Local energies for the spin-3/2 XXZ model on a pentagon

The bonds ⟨ij⟩ are 1–2, 1–5, 2–3, 3–4, 4–5. H = Σ J [Δ SᵢᶻSⱼᶻ − SᵢˣSⱼˣ − SᵢʸSⱼʸ], in the sector whose total Sᶻ is N below its maximum. Enclose the lowest eigenvalue E₀ for
  (a) N = 3; J = 4; Δ = 1
  (b) N = 3; J = 4; Δ = 3
  (c) N = 3; J = 4; Δ = 1/2

Bounds are rounded outwards (lower ones down, upper ones up). Percentages come from the rounded numbers as printed.

(a) Label each site by its number m of steps down from Sᶻ = 3/2, and write each coefficient as ψ times the root of the product of the binomial coefficients C(3, m). No off-diagonal element is positive, so by Perron–Frobenius some ground state is nonnegative and has every symmetry. Up to the site permutations (1 2 3 4 5) and (1 2)(3 5), the amplitudes (with their weights) are ψ₁ on 30000 (5), ψ₂ on 21000 (90), ψ₃ on 20100 (90), ψ₄ on 11100 (135), ψ₅ on 11010 (135). The weight w counts the configurations that share an amplitude, times that product. H is symmetric for the squared norm Σ wψ², and ⟨H⟩ = Σ wψ(Hψ)/Σ wψ². On the amplitudes, H acts as
  (Hψ)₁ = 9ψ₁ − 36ψ₂
  (Hψ)₂ = −2ψ₁ + 9ψ₂ − 6ψ₃ − 12ψ₄
  (Hψ)₃ = −6ψ₂ + 3ψ₃ − 12ψ₄ − 12ψ₅
  (Hψ)₄ = −8ψ₂ − 8ψ₃ + 17ψ₄ − 12ψ₅
  (Hψ)₅ = −8ψ₃ − 12ψ₄ + ψ₅
The row sums are −27, −11, −27, −11, −19, so E₀ ≥ −27 (Gershgorin).

For any positive ψ, the lowest level is a weighted average of the entry-by-entry ratios Hψ/ψ, as the overlap of ψ with that nonnegative ground state shows. So the least ratio is a lower bound (Barta), while ⟨H⟩ is an upper bound. ψ = (6, 4, 6, 4, 5) gives Hψ = (−90, −60, −114, −72, −91), with ratios −15, −15, −19, −18, −18.2. The least gives E₀ ≥ −19, and ⟨H⟩ = (−2700 − 21600 − 61560 − 38880 − 61425)/(180 + 1440 + 3240 + 2160 + 3375) = −197/11 ≤ −17.9090.

ψ = (14, 10, 17, 11, 14) gives Hψ = (−234, −172, −309, −197, −254), with ratios of about −16.71, −17.2, −18.18, −17.91, −18.14. The least gives E₀ ≥ −309/17 ≥ −18.1765, and ⟨H⟩ = (−16380 − 154800 − 472770 − 292545 − 480060)/(980 + 9000 + 26010 + 16335 + 26460) ≤ −17.9800.

ψ = (48, 36, 64, 41, 53) gives Hψ = (−864, −648, −1152, −739, −951), with ratios of about −18, −18, −18, −18.02, −17.94. The least gives E₀ ≥ −739/41 ≥ −18.0244, and ⟨H⟩ = (−207360 − 2099520 − 6635520 − 4090365 − 6804405)/(11520 + 116640 + 368640 + 226935 + 379215) ≤ −17.9855.

Hence −18.0244 ≤ E₀ ≤ −17.9855, a gap of 0.14% of the trial energy's depth below the best unsymmetrized configuration (at 9). Numerically (uncertified) E₀ ≈ −17.9856, so the lower bound has over 99% of the slack.

(b) Now
  (Hψ)₁ = 27ψ₁ − 36ψ₂
  (Hψ)₂ = −2ψ₁ + 43ψ₂ − 6ψ₃ − 12ψ₄
  (Hψ)₃ = −6ψ₂ + 21ψ₃ − 12ψ₄ − 12ψ₅
  (Hψ)₄ = −8ψ₂ − 8ψ₃ + 51ψ₄ − 12ψ₅
  (Hψ)₅ = −8ψ₃ − 12ψ₄ + 27ψ₅
The row sums are −9, 23, −9, 23, 7, so E₀ ≥ −9.

ψ = (4, 2, 5, 2, 3) gives Hψ = (36, 24, 33, 10, 17), with ratios of about 9, 12, 6.6, 5, 5.67. The least gives E₀ ≥ 5, and ⟨H⟩ = (720 + 4320 + 14850 + 2700 + 6885)/(80 + 360 + 2250 + 540 + 1215) = 5895/889 ≤ 6.6311.

ψ = (13, 7, 19, 8, 12) gives Hψ = (99, 65, 117, 56, 76), with ratios of about 7.62, 9.29, 6.16, 7, 6.33. The least gives E₀ ≥ 117/19 ≥ 6.1578, and ⟨H⟩ = (6435 + 40950 + 200070 + 60480 + 123120)/(845 + 4410 + 32490 + 8640 + 19440) ≤ 6.5485.

ψ = (53, 30, 90, 37, 57) gives Hψ = (351, 200, 582, 243, 375), with ratios of about 6.62, 6.67, 6.47, 6.57, 6.58. The least gives E₀ ≥ 97/15 ≥ 6.4666, and ⟨H⟩ = (93015 + 540000 + 4714200 + 1213785 + 2885625)/(14045 + 81000 + 729000 + 184815 + 438615) ≤ 6.5263.

Hence 6.4666 ≤ E₀ ≤ 6.5263, a gap of 0.29% of the trial energy's depth below the best unsymmetrized configuration (at 27). Numerically E₀ ≈ 6.5261, so the lower bound has over 99% of the slack.

(c) Now
  (Hψ)₁ = (9/2)ψ₁ − 36ψ₂
  (Hψ)₂ = −2ψ₁ + (1/2)ψ₂ − 6ψ₃ − 12ψ₄
  (Hψ)₃ = −6ψ₂ − (3/2)ψ₃ − 12ψ₄ − 12ψ₅
  (Hψ)₄ = −8ψ₂ − 8ψ₃ + (17/2)ψ₄ − 12ψ₅
  (Hψ)₅ = −8ψ₃ − 12ψ₄ − (11/2)ψ₅
The row sums are −63/2, −39/2, −63/2, −39/2, −51/2, so E₀ ≥ −63/2.

ψ = (5, 4, 6, 4, 5) gives Hψ = (−243/2, −92, −141, −106, −247/2), with ratios −24.3, −23, −23.5, −26.5, −24.7. The least gives E₀ ≥ −53/2 = −26.5, and ⟨H⟩ = (−6075/2 − 33120 − 76140 − 57240 − 166725/2)/(125 + 1440 + 3240 + 2160 + 3375) ≤ −24.4584.

ψ = (12, 9, 14, 10, 12) gives Hψ = (−270, −447/2, −339, −243, −298), with ratios of about −22.5, −24.83, −24.21, −24.3, −24.83. The least gives E₀ ≥ −149/6 ≥ −24.8334, and ⟨H⟩ = (−16200 − 181035 − 427140 − 328050 − 482760)/(720 + 7290 + 17640 + 13500 + 19440) ≤ −24.4953.

ψ = (46, 37, 57, 41, 50) gives Hψ = (−1125, −1815/2, −2799/2, −2007/2, −1223), with ratios of about −24.46, −24.53, −24.55, −24.48, −24.46. The least gives E₀ ≥ −933/38 ≥ −24.5527, and ⟨H⟩ = (−258750 − 3021975 − 7179435 − 11108745/2 − 8255250)/(10580 + 123210 + 292410 + 226935 + 337500) ≤ −24.4992.

Hence −24.5527 ≤ E₀ ≤ −24.4992, a gap of 0.18% of the trial energy's depth below the best unsymmetrized configuration (at 9/2). Numerically E₀ ≈ −24.4993, so the lower bound has over 99% of the slack.